Weighted cluster bounds for the extended Hubbard model on the honeycomb lattice at n = 1

Spin-½ electrons move on an infinite two-dimensional lattice with sites A and B in each cell. Each cell's bonds, with the far end's cell offset in brackets, are A–B, B–A(1,0), B–A(0,1). Each site has three bonds.

  H = Σ_bonds [−t T_ij + V q_i q_j] + Σ_sites (U/2) q_i²,

with T_ij = Σ_σ (c†_iσ c_jσ + h.c.) and q_i = n_i − 1. Here t = 1, V = 1 and U = 6. There is n = 1 electron per site, and e is the ground-state energy per site. How well do clusters of 2 to 8 sites bound e from below?

Bounds are rounded outwards (lower ones down, upper ones up), and levels are rounded down unless marked “about”; a tiny safety margin can shift even round values. Unless stated otherwise, gaps and percentages come from the printed numbers.

Single bonds. Sharing each site's terms equally among its bonds writes H as a sum of two-site operators h.
  3 per cell: h = −T_12 + q_1 q_2 + (q_1² + q_2²). Its covalent and even ionic singlets form [[0, −2], [−2, 1]]. With N = 0 to 4 electrons the lowest levels are 3, 0, 0.5 − 0.5√17 ≥ −1.5616, 0 and 3.
The minima add, so e ≥ 3 × (−1.5616)/2 = −2.3424.

Upper bounds come from trial states. Uncorrelated sites, filled at random so as to minimize just the on-site terms, have energy 0. A Hartree–Fock state (local spins up to 0.40, hardly any net spin) gives e ≤ −0.5522. Separate strips holding 11/12 of the bonds, in matrix-product states of bond dimension 120, give e ≤ −0.5711. A gap is the distance from a lower bound to −0.5711, relative to the energy 0.5711 gained over the uncorrelated sites.

Anderson's clusters. Averaging a ground state over the lattice's symmetries keeps its energy and gives equivalent terms equal means. All sites are equivalent. So if a cluster operator h has the same total coefficient, for each type of term, as one cell of H, then 2e = ⟨h⟩, which is at least the lowest level λ of h over all sectors of particle number and Sᶻ. Particle–hole symmetry makes a chemical potential unnecessary. A cluster's means refer to the lowest state of h, or to a mixture if there are several. The table gives the lower bound on e when each total is shared equally, and when the shares are optimized. Sites are named by position, so B10 is site B of cell (1,0).
row | sites | shape | bonds | largest sector | equal weights | optimized | gap | seconds
(a) | A00 B00 A01 | path | 2 | 9 | −1.4330 | −1.2707 | 123% | <0.1
(b) | A00 B00 A01 A10 | star | 3 | 36 | −1.1375 | −0.8828 | 55% | <0.1
(c) | A01 B01 A10 B10 A11 | path | 4 | 100 | −1.2529 | −1.1010 | 93% | 0.1
(d) | A00 B00 A01 B01 A10 | tree | 4 | 100 | −1.2073 | −0.8718 | 53% | 0.2
(e) | B00 A01 B01 A10 B10 A11 | 6-ring | 6 | 400 | −1.0870 | −1.0870 | 90% | <0.1
(f) | A01 B01 A02 B10 A11 B11 | tree | 5 | 400 | −1.0996 | −0.8273 | 45% | 0.2
(g) | A00 B00 A01 B01 A10 B10 A11 | 6-ring, one dangling site | 7 | 1225 | −1.0167 | −0.8591 | 50% | 1
(h) | A01 B01 A02 B02 B10 A11 B11 | tree | 6 | 1225 | −1.1345 | −0.8166 | 43% | 2
(i) | A01 B01 A02 B02 B10 A11 B11 A12 | 6-ring, two dangling sites | 8 | 4900 | −1.0070 | −0.8126 | 42% | 10
(j) | A01 B01 A02 A10 B10 A11 B11 A20 | tree | 7 | 4900 | −1.0627 | −0.7846 | 37% | 5
With equal weights (c), (d), (h) and (j) each lose to some smaller cluster. Optimized, (b) with 4 sites beats every equal-weight row. At equal size, optimized (f) beats (e), (h) beats (g) and (j) beats (i) despite having fewer bonds.

Number the sites as listed, from 1. Row (a) has bonds 12 23. Its optimized weights round to
  h = −3(T_12 + T_23)/2 + 0.46(q_1² + q_3²)/2 + 5.54 q_2² + 3(q_1 q_2 + q_2 q_3)/2.
With 0, 1, 2, … electrons the lowest levels are about 9.00, −0.15, −2.497, −2.541, −2.497, −0.15, 9.00. The proved minimum gives e ≥ −2.5414/2 = −1.2707.

Row (d) has bonds 12 23 25 34. Its optimized weights round to
  h = −1.84(T_12 + T_25)/2 − 1.1 T_23 − 0.06 T_34 + 0.23(q_1² + q_5²)/2 + 5.13 q_2² + 0.67 q_3² − 0.03 q_4² + 2.18(q_1 q_2 + q_2 q_5)/2 + 0.7 q_2 q_3 + 0.12 q_3 q_4.
The levels are about 9.00, 0.58, −1.44, −1.707, −1.748, −1.743, −1.748, −1.707, −1.44, 0.58, 9.00. The proved minimum gives e ≥ −1.7476/2 = −0.8738. A separate certificate, not shown, has less rounded coefficients, and its own minimum over all particle numbers gives −0.8718.

Row (f) has bonds 12 23 25 45 56. Its optimized weights round to
  h = −1.85(T_12 + T_23 + T_45 + T_56)/4 − 1.15 T_25 + 0.39(q_1² + q_3² + q_4² + q_6²)/4 + 5.61(q_2² + q_5²)/2 + 2.77(q_1 q_2 + q_2 q_3 + q_4 q_5 + q_5 q_6)/4 + 0.23 q_2 q_5.
The levels are about 9.00, 3.34, −0.69, −1.20, −1.59, −1.624, −1.655, −1.624, −1.59, −1.20, −0.69, 3.34, 9.00. The proved minimum gives e ≥ −1.6546/2 = −0.8273.

Row (j) has bonds 12 23 26 45 56 58 67. In its certificate, h is the sum over rows of the coefficient times the average of the operators.
operators | equal share | mean at equal shares (uncertified) | optimized coefficient, rounded
T_ij, total −3:
  T_12, T_23, T_45, T_58 | 4/7 | 1.15 | −0.95
  T_26, T_56 | 2/7 | 0.64 | −1.67
  T_67 | 1/7 | 1.50 | −0.38
q_i², total 6:
  q_1², q_3², q_4², q_8² | 1/2 | 0.17 | 0.21
  q_2², q_5² | 1/4 | 0.33 | 3.27
  q_6² | 1/8 | 0.31 | 2.29
  q_7² | 1/8 | 0.23 | 0.23
q_i q_j, total 3:
  q_1 q_2, q_2 q_3, q_4 q_5, q_5 q_8 | 4/7 | −0.14 | 2.01
  q_2 q_6, q_5 q_6 | 2/7 | −0.07 | 0.54
  q_6 q_7 | 1/7 | −0.20 | 0.45
The levels are about 9.00, 4.67, 1.39, −0.71, −1.17, −1.45, −1.569, −1.567, −1.569, −1.567, −1.569, −1.45, −1.17, −0.71, 1.39, 4.67, 9.00. The proved minimum gives e ≥ −1.5691/2 ≥ −0.7846. Equal weights let ⟨T_67⟩ exceed ⟨T_26⟩ by 0.86, and the optimum brings both to about 0.93.

Reweighting (j) gains 0.2781, or 57% of its gap at equal weights. By the unrounded bounds of separate runs, reweighting only q_i² gives 48% of that gain, only T_ij gives 17% and only q_i q_j gives 8%. Reweighting all but q_i² gives 19%, all but T_ij gives 80% and all but q_i q_j gives over 99%.

The gap 0.2135 of (j) splits among the terms of H by the difference of their uncertified means:
term | coefficient per site | mean in the bound | in the best trial state | part of the gap
T_ij | −1.5 | 0.92762 | 0.66406 | 0.3953
q_i² | 3 | 0.24206 | 0.16652 | −0.2266
q_i q_j | 1.5 | −0.07951 | −0.04977 | 0.0446
These approximate parts add up to 0.2133.

Result: −0.7846 ≤ e ≤ −0.5711, a gap of 37%. The lower bound comes from row (j), as worked above. The best mean-field energy found, −0.5522, is too high by 0.0189 to 0.2324.